Lower bounds from smaller clusters, for charges (−3, +2, +2, −1) of masses (5, 2, 1, 1) in a plane

Four point charges move in a continuous plane, with H = Σ pᵢ²/2mᵢ + Σᵢ<ⱼ qᵢqⱼ/rᵢⱼ and ħ = 1. Particles 1 to 4 have charges −3, +2, +2, −1 and masses 5, 2, 1, 1. E is the bottom of the spectrum, at zero total momentum. Labels such as 12 name groups of particles. Bound E by splitting H.

Bounds are rounded outwards (lower ones down, upper ones up). Gaps, and percentages of them, come from the printed numbers.

If H is split into pieces, E is at least the sum of their ground energies. An attraction −g/r with kinetic energy νk²/2, where the momentum k is conjugate to the separation, has the ground energy −2g²/ν. An isolated pair has ν = 1/mᵢ + 1/mⱼ:
attracting pairs | g | ν | energy alone
12 | 6 | 0.7 | −720/7
13 | 6 | 1.2 | −60
24 | 2 | 1.5 | −16/3
34 | 2 | 2 | −4

Drop the repulsions (14, 23) and divide each particle's kinetic energy equally among its attractions. Rounded down, the pairs get ν₁₂ = 0.35; ν₁₃ = 0.6; ν₂₄ = 0.75; ν₃₄ = 1, so E ≥ −2[36/0.35 + 36/0.6 + 4/0.75 + 4/1] ≥ −344.39. Better, particle 1 gives all to 12; 2 gives all to 12; 3 gives all to 13; 4 gives 0.5 to 24 and 0.5 to 34. Then ν₁₂ = 0.7; ν₁₃ = 1; ν₂₄ = ν₃₄ = 0.5, and E ≥ −2[36/0.7 + 36/1 + 2 × 4/0.5] ≥ −206.86.

At zero total momentum p₁ can be eliminated, and any combination Σcₙpₙ with cⱼ − cᵢ = 1 (and c₁ = 0) is conjugate to the separation of i and j. A semidefinite program picks
k₁₂ = p₂ + 0.184p₃ + 0.322p₄, ν₁₂ = 0.69
k₁₃ = 0.067p₂ + p₃ + 0.219p₄, ν₁₃ = 1.143
k₂₄ = −0.073p₂ + 0.045p₃ + 0.927p₄, ν₂₄ = 0.7
k₃₄ = 0.013p₂ − 0.205p₃ + 0.795p₄, ν₃₄ = 0.744
To three decimals, Σνk² is 0.699p₂² + 1.199p₃² + 1.198p₄² + 0.399p₂·p₃ + 0.399p₂·p₄ + 0.398p₃·p₄, and twice the kinetic energy is 0.7p₂² + 1.2p₃² + 1.2p₄² + 0.4p₂·p₃ + 0.4p₂·p₄ + 0.4p₃·p₄. Unrounded, the latter minus the former is positive semidefinite. So E ≥ −2[36/0.69 + 36/1.143 + 4/0.7 + 4/0.744] ≥ −189.53.

A triple can also keep part of a repulsion. Each takes a positive part of the kinetic form, which fixes its three ν (rounded here, with their shares of the isolated values; the rest of each is spent in triples that lack that pair). Its energy is at least inf (hφ)/φ for its Hamiltonian h and any φ > 0 (Barta). Here log φ is a polynomial of 255 terms in compactified distances, and Bernstein expansions verify the infimum. With optimized shares:
123: potential −4.98/r₁₂ − 5.4/r₁₃ + 4/r₂₃, with ν₁₂ = 0.5768 (82%), ν₁₃ = 1.0166 (85%), ν₂₃ = 1.1894 (79%). Its pair 12 alone would have −85.99, and the triple is above −95.457.
124: potential −1.02/r₁₂ − 2/r₂₄ + 1.83/r₁₄, with ν₁₂ = 0.1232 (18%), ν₂₄ = 0.5634 (38%), ν₁₄ = 0.3375 (28%). Its pair 12 alone would have −16.89, and the triple is above −17.506.
134: potential −0.6/r₁₃ − 2/r₃₄ + 1.17/r₁₄, with ν₁₃ = 0.1823 (15%), ν₃₄ = 1.3211 (66%), ν₁₄ = 0.6259 (52%). Its pair 34 alone would have −6.056, and the triple is above −6.180.
No attraction goes to 234. So E ≥ −95.457 − 17.506 − 6.180 ≥ −119.15.

From above, 200 correlated Gaussians give E ≤ −117.08, in ball arithmetic. Relative to that energy:
pieces | E ≥ | gap | seconds
pairs, equal shares | −344.39 | 194% | –
pairs, tuned shares | −206.86 | 77% | –
pairs, mixed momenta | −189.53 | 62% | 0.04
triples | −119.15 | 1.8% | 110
Thus −119.15 ≤ E ≤ −117.08, from the row for triples. Triples close 97% of the gap that pairs leave.

The rest is uncertified. The triples' own trial energies add up to −118.34, so up to about 39% of their gap comes from bounding them, and the rest from the splitting. With the repulsions dropped, the best triples would give about −187. In the Gaussian state the repulsion is 8.61 (14) and 34.6 (23), or 60% of the pairs' gap of 72.45. Each triple's mean in that state exceeds its bound. The last column is the loss, relative to |E|, of the best splitting without that triple and its copies.
triple | mean | excess, over all copies | loss without it
123 | −94.830 | 0.627 | 40%
124 | −16.825 | 0.681 | 4.6%
134 | −5.433 | 0.747 | 3.1%

The relaxations' optimal ⟨1/r⟩, beside the Gaussian state's:
pairs | coupling | pairs' optimum | triples' optimum | Gaussians
12 | −6 | 34.8 | 32 | 32.4
13 | −6 | 21.0 | 12 | 11.8
14 | +3 | dropped | 3.2 | 2.87
23 | +4 | dropped | 8.4 | 8.66
24 | −2 | 11.4 | 3.8 | 2.96
34 | −2 | 10.8 | 4.3 | 3.21